Two-sided bounds on the ionization energies of H₃GeCl

H₃GeCl has Ge–Cl in that order along the threefold axis z, and one H in the yz plane. It has Ge–H = 1.54 Å, Ge–Cl = 2.18 Å and ∠HGeCl = 108°. Ĥ is the Coulomb Hamiltonian of 14 electrons (38 more are frozen) in 9 orbitals: 10a₁² 11a₁² 6e⁴ 12a₁² 7e⁴ of Hartree–Fock (RHF) in cc-pVDZ, and the lowest 2 of the 4 virtual combinations closest to the STO-3G space. Its rounded integrals define a finite-basis problem, not the continuum one. Energies are in eV, with totals counted from E(RHF) = −2536.618 Eh. The Fock levels are 10a₁ −29.29 (90% on Cl), 11a₁ −20.18 (55% on Ge), 6e −14.03 (42% on H), 12a₁ −13.71 (67% on Cl), 7e −12.00 (76% on Cl), 13a₁ 6.34 (64% on Ge) and 14a₁ 9.80 (51% on H). Percentages are uncertified weights of orbitals on sets of like atoms and, below, of vectors in excitations i → a of the RHF determinant (only the largest are listed).

ψ is the lowest of 302 ¹A′ states (in Cs). Bound the vertical ionization energies I₁ ≤ I₂ ≤ …, counted within each symmetry, to ²A″ and ²A′ states of H₃GeCl⁺ in the same orbitals, with trial spaces of up to n + 1 holes and n particles (1h, 2h1p, …) and sharp floors under higher levels. Bounds are rounded outwards. Widths are taken from the printed bounds; other table entries, intermediate steps and diagnostics use unrounded values.

As exceptions, the intervals for I + ε and comparisons between bounds come from the printed numbers. In the tables, the Ritz value θ₁ is an upper bound, and so is rounded up.

A converged Temple bound fixes ψ's energy at −0.4617. Counted from there, Ritz values θ_j are upper bounds on I_j. Let W be the Gram matrix of their residuals, with W₁₁ = σ₁². Let β_m be level m + 1, rounded down after an untimed diagonalization and proved by a Cholesky factorization, so that I_(m+1) ≥ β_m. If θ_m < β_m, the eigenvalues of the m×m matrix θ_j δ_jk − W_jk/√((β_m − θ_j)(β_m − θ_k)) are lower bounds on I₁ to I_m (Lehmann; Temple for m = 1).

²A″ has 910 states, beginning with 95% 7e hole, 93% 6e hole, 57% 7e² → 13a₁ and 54% 6e 7e → 13a₁, and β₁ = 13.31, β₂ = 20.13 and β₃ = 20.41. The bare 7e hole has θ = 12.002 + 0.462, and 47% of its variance is from 2h1p terms; its largest part is 17% 6e 12a₁ → 13a₁. At 2h1p, θ₁ = 11.711, θ₂ = 13.781, W₁₁ = 12.97, W₂₂ = 15.44 and |W₁₂| = 1.519. Temple gives I₁ ≥ 11.711 − 12.97/(13.31 − 11.711) ≈ 3.59. For m = 2 the diagonal is 11.711 − 12.97/8.419 = 10.17 and 13.781 − 15.44/6.349 = 11.35, and the coupling 1.519/√(8.419×6.349) = 0.208, so I₁ ≥ 10.13 and I₂ ≥ 11.38.
space | size | ms | θ₁ | σ₁ | I₁ ≥ (m = 1) | I₁ ≥ (m = 2) | I₁ ≥ (m = 3) | I₂ without β₁
1h | 2 | 4 | 12.47 | 5.43 | −22.44 | 8.51 | – | [9.98, 14.50]
2h1p | 42 | 4 | 11.72 | 3.60 | 3.59 | 10.13 | – | [11.38, 13.79]
3h2p | 270 | 11 | 11.369 | 0.887 | 10.963 | 11.278 | −55.662 | [13.20, 13.34]
4h3p | 670 | 62 | 11.356 | 0.326 | 11.301 | 11.343 | 11.344 | [13.297, 13.323]
At 1h, m = 2 is 8.8 times as tight as Temple. At 3h2p, m = 3 is 170 times looser than Temple.

²A′ has 980 states, beginning with 95% 7e hole, 96% 12a₁ hole, 93% 6e hole and 88% 11a₁ hole, and β₁ = 13.24, β₂ = 13.31 and β₃ = 19.31. The bare 7e hole has θ = 12.002 + 0.462, and 47% of its variance is from 2h1p terms; its largest part is 17% 6e 12a₁ → 13a₁. At 2h1p, Temple gives I₁ ≥ 11.711 − 3.602²/(13.24 − 11.711) ≈ 3.22.
space | size | ms | θ₁ | σ₁ | I₁ ≥ (m = 1) | I₁ ≥ (m = 2) | I₁ ≥ (m = 3) | I₂ without β₁ | I₃ without β₂
1h | 5 | 7 | 12.47 | 5.43 | −25.59 | – | 7.98 | [9.26, 14.18] | [9.41, 14.50]
2h1p | 63 | 6 | 11.72 | 3.60 | 3.22 | – | 9.95 | [11.04, 13.56] | [11.52, 13.79]
3h2p | 318 | 15 | 11.369 | 0.887 | 10.947 | 1.700 | 11.269 | [13.15, 13.26] | [13.18, 13.34]
4h3p | 730 | 79 | 11.356 | 0.326 | 11.299 | 11.301 | 11.342 | [13.234, 13.247] | [13.292, 13.323]
At 1h, m = 3 is 8.5 times as tight as Temple. At 3h2p, m = 2 is 23 times looser than Temple.

The best bounds, including those from β, compare with Koopmans' theorem (ε is the Fock level, as rounded) as follows, for the distinct tabulated levels enclosed to within 2 eV:
state | largest part | I | width/I | Koopmans' −ε | I + ε
1 ²A″ | 95% 7e hole | [11.344, 11.356] | 0.11% | 12.00 | [−0.656, −0.644]
2 ²A′ | 96% 12a₁ hole | [13.24, 13.247] | 0.053% | 13.71 | [−0.470, −0.463]
2 ²A″ | 93% 6e hole | [13.31, 13.323] | 0.098% | 14.03 | [−0.720, −0.707]